Uncertainty principles compared for a Coulomb-plus-linear potential in three dimensions

(a) A particle in three dimensions has H = −∇² + V with V = r/4 − 1/r (ħ²/2m = 1). E₀ is its lowest energy. Find which inequalities for the kinetic energy T bound E₀, and how well.
(b) As in (a), with V = r/4 − 2/r.
(c) As in (a), with V = r/4 − 4/r.

Bounds are rounded outwards (lower ones down, upper ones up). Gaps and percentages come from the rounded numbers as printed.

(a) The ground state has no node, so work among radial states. Here ∇²ψ = ψ″ + 2ψ′/r, with weight r².

The radial field r^q has divergence (q + 2)r^(q − 1), so Cauchy–Schwarz gives 4T⟨r^(2q)⟩ ≥ (q + 2)²⟨r^(q − 1)⟩². The power means ⟨r^k⟩^(1/k) grow with k.

Hardy, q = −1. T ≥ (1/4)⟨1/r²⟩, so H ≥ U = r/4 − 1/r + 1/(4r²), and
  r²(U + 22/25) = r³/4 + 22r²/25 − r + 1/4 = (r − 1/2)²(r/4 + 7/32) + (729/800)(r − 25/54)² ≥ 0
gives E₀ ≥ −22/25 = −0.88.

Coulomb, q = 0. With s = 1/⟨1/r⟩, T ≥ 1/s², while ⟨r⟩ ≥ s and ⟨1/r⟩ = 1/s. So ⟨H⟩ ≥ F = s/4 − 1/s + 1/s², and
  s²(F − 29/200) = s³/4 − 29s²/200 − s + 1 = (s − 4/3)²(s/4 + 1/24) + (12/25)(s − 25/18)² ≥ 0
gives E₀ ≥ 29/200 = 0.145.

Heisenberg, q = 1. With s = √⟨r²⟩, T ≥ 9/(4s²). But ⟨r⟩ ≤ s and ⟨1/r⟩ ≥ 1/s point the wrong way for r/4 and −1/r, so the minimum of s/4 − 1/s + 9/(4s²), about 0.5589, is not shown to be a bound. Numerically it lies above E₀.

Sharing T. A share α holds off the attraction, as αT − ⟨1/r⟩ ≥ −1/(4α) by q = 0, and the rest uses q = 1/2, with s = ⟨r⟩ and T ≥ 25/(16s²). The best share is near 0.65. For α = 2/3 the rest is at least F = s/4 + 25/(48s²), and
  s²(F − 3/5) = s³/4 − 3s²/5 + 25/48 = (s − 8/5)²(s/4 + 1/5) + 53/6000 ≥ 0
gives E₀ ≥ −3/8 + 3/5 = 9/40 = 0.225.

Upper bound. The mean energy of any trial state is at least E₀. The state ψ = e^(−ar) has ⟨rⁿ⁺¹⟩/⟨rⁿ⟩ = (n + 3)/(2a), and kinetic energy a². So ⟨H⟩ = a² + 3/(8a) − a, which has a minimum near a = 0.796, and a = 3/4 gives E₀ ≤ 9/16 + 1/2 − 3/4 = 5/16 = 0.3125.

A more flexible state does better. Take ψ = (1 + 3r/4)φ with φ = e^(−9r/8), so that ψ′/φ = −27r/32 − 3/8. Averaging over the normalized φ², ⟨rⁿ⁺¹⟩/⟨rⁿ⟩ = 4(n + 3)/9, so ⟨1/r⟩ = 9/8, ⟨r⟩ = 4/3, ⟨r²⟩ = 64/27 and ⟨r³⟩ = 1280/243. Then
  norm = ⟨9r²/16 + 3r/2 + 1⟩ = 4/3 + 2 + 1 = 13/3
  kinetic = ⟨729r²/1024 + 81r/128 + 9/64⟩ = 27/16 + 27/32 + 9/64 = 171/64
  potential = ⟨9r³/64 + 3r²/8 − 5r/16 − 3/2 − 1/r⟩ = 20/27 + 8/9 − 5/12 − 3/2 − 9/8 = −305/216
and E₀ ≤ (171/64 − 305/216)/(13/3) = 2177/7488 < 0.2908.

So 0.2250 ≤ E₀ ≤ 0.2908, a gap of 11% of the kinetic energy (0.611). Numerically (uncertified) E₀ ≈ 0.28896. On the same scale the lower bounds −0.8800, 0.1450 and 0.2250 miss it by 191%, 24% and 10%, and the upper bounds 0.3125 and 0.2908 by 3.9% and 0.30%.

(b) Hardy, q = −1. T ≥ (1/4)⟨1/r²⟩, so H ≥ U = r/4 − 2/r + 1/(4r²), and
  r²(U + 197/50) = r³/4 + 197r²/50 − 2r + 1/4 = (r − 1/4)²(r/4 + 231/64) + (729/1600)(r − 25/108)² ≥ 0
gives E₀ ≥ −197/50 = −3.94.

Coulomb, q = 0. With s = 1/⟨1/r⟩, T ≥ 1/s², while ⟨r⟩ ≥ s and ⟨1/r⟩ = 1/s. So ⟨H⟩ ≥ F = s/4 − 2/s + 1/s², and
  s²(F + 23/30) = s³/4 + 23s²/30 − 2s + 1 = (1/4)s(s − 1)² + (81/64)(s − 8/9)² + s²/960 ≥ 0
gives E₀ ≥ −23/30 > −0.7667.

Heisenberg, q = 1. With s = √⟨r²⟩, T ≥ 9/(4s²). But ⟨r⟩ ≤ s and ⟨1/r⟩ ≥ 1/s point the wrong way for r/4 and −2/r, so the minimum of s/4 − 2/s + 9/(4s²), about 0.02666, is not shown to be a bound. Numerically it lies above E₀.

Sharing T. A share α holds off the attraction, as αT − 2⟨1/r⟩ ≥ −1/α by q = 0, and the rest uses q = 1/2, with s = ⟨r⟩ and T ≥ 25/(16s²). The best share is near 0.89. For α = 7/8 the rest is at least F = s/4 + 25/(128s²), and
  s²(F − 13/30) = s³/4 − 13s²/30 + 25/128 = (1/4)s(s − 6/5)² + (1/6)(s − 27/25)² + 73/80000 ≥ 0
gives E₀ ≥ −8/7 + 13/30 = −149/210 > −0.7096.

Upper bound. The state ψ = e^(−ar) has ⟨rⁿ⁺¹⟩/⟨rⁿ⟩ = (n + 3)/(2a), and kinetic energy a². So ⟨H⟩ = a² + 3/(8a) − 2a, which has a minimum near a = 1.14, and a = 7/6 gives E₀ ≤ 49/36 + 9/28 − 7/3 = −41/63 < −0.6507.

A more flexible state does better. Take ψ = (1 + 5r/8)φ with φ = e^(−3r/2), so that ψ′/φ = −15r/16 − 7/8. Averaging over the normalized φ², ⟨rⁿ⁺¹⟩/⟨rⁿ⟩ = (n + 3)/3, so ⟨1/r⟩ = 3/2, ⟨r⟩ = 1, ⟨r²⟩ = 4/3 and ⟨r³⟩ = 20/9. Then
  norm = ⟨25r²/64 + 5r/4 + 1⟩ = 25/48 + 5/4 + 1 = 133/48
  kinetic = ⟨225r²/256 + 105r/64 + 49/64⟩ = 75/64 + 105/64 + 49/64 = 229/64
  potential = ⟨25r³/256 + 5r²/16 − 17r/32 − 5/2 − 2/r⟩ = 125/576 + 5/12 − 17/32 − 5/2 − 3 = −3109/576
and E₀ ≤ (229/64 − 3109/576)/(133/48) = −262/399 < −0.6566.

So −0.7096 ≤ E₀ ≤ −0.6566, a gap of 4.1% of the kinetic energy (1.30). Numerically (uncertified) E₀ ≈ −0.65717. On the same scale the lower bounds −3.9400, −0.7667 and −0.7096 miss it by 253%, 8.4% and 4.0%, and the upper bounds −0.6507 and −0.6566 by 0.50% and 0.044%.

(c) Hardy, q = −1. T ≥ (1/4)⟨1/r²⟩, so H ≥ U = r/4 − 4/r + 1/(4r²), and
  r²(U + 16) = r³/4 + 16r² − 4r + 1/4 = 16(r − 1/8)² + r³/4 ≥ 0
gives E₀ ≥ −16.

Coulomb, q = 0. With s = 1/⟨1/r⟩, T ≥ 1/s², while ⟨r⟩ ≥ s and ⟨1/r⟩ = 1/s. So ⟨H⟩ ≥ F = s/4 − 4/s + 1/s², and
  s²(F + 97/25) = s³/4 + 97s²/25 − 4s + 1 = (s − 1/2)²(s/4 + 103/32) + (729/800)(s − 25/54)² ≥ 0
gives E₀ ≥ −97/25 = −3.88.

Heisenberg, q = 1. With s = √⟨r²⟩, T ≥ 9/(4s²). But ⟨r⟩ ≤ s and ⟨1/r⟩ ≥ 1/s point the wrong way for r/4 and −4/r, so the minimum of s/4 − 4/s + 9/(4s²), about −1.506, is not shown to be a bound. Numerically it lies above E₀.

Sharing T. A share α holds off the attraction, as αT − 4⟨1/r⟩ ≥ −4/α by q = 0, and the rest uses q = 1/2, with s = ⟨r⟩ and T ≥ 25/(16s²). The best share is near 0.98. For α = 39/40 the rest is at least F = s/4 + 5/(128s²), and
  s²(F − 1/4) = s³/4 − s²/4 + 5/128 = (s − 2/3)²(s/4 + 1/12) + 7/3456 ≥ 0
gives E₀ ≥ −160/39 + 1/4 = −601/156 > −3.8526.

Upper bound. The state ψ = e^(−ar) has ⟨rⁿ⁺¹⟩/⟨rⁿ⟩ = (n + 3)/(2a), and kinetic energy a². So ⟨H⟩ = a² + 3/(8a) − 4a, which has a minimum near a = 2.04, and a = 33/16 gives E₀ ≤ 1089/256 + 2/11 − 33/4 = −10741/2816 < −3.8142.

So −3.8526 ≤ E₀ ≤ −3.8142, a gap of 0.92% of the kinetic energy (4.18). Numerically (uncertified) E₀ ≈ −3.81524. On the same scale the lower bounds −16.0000, −3.8800 and −3.8526 miss it by 292%, 1.5% and 0.89%, and the upper by 0.025%.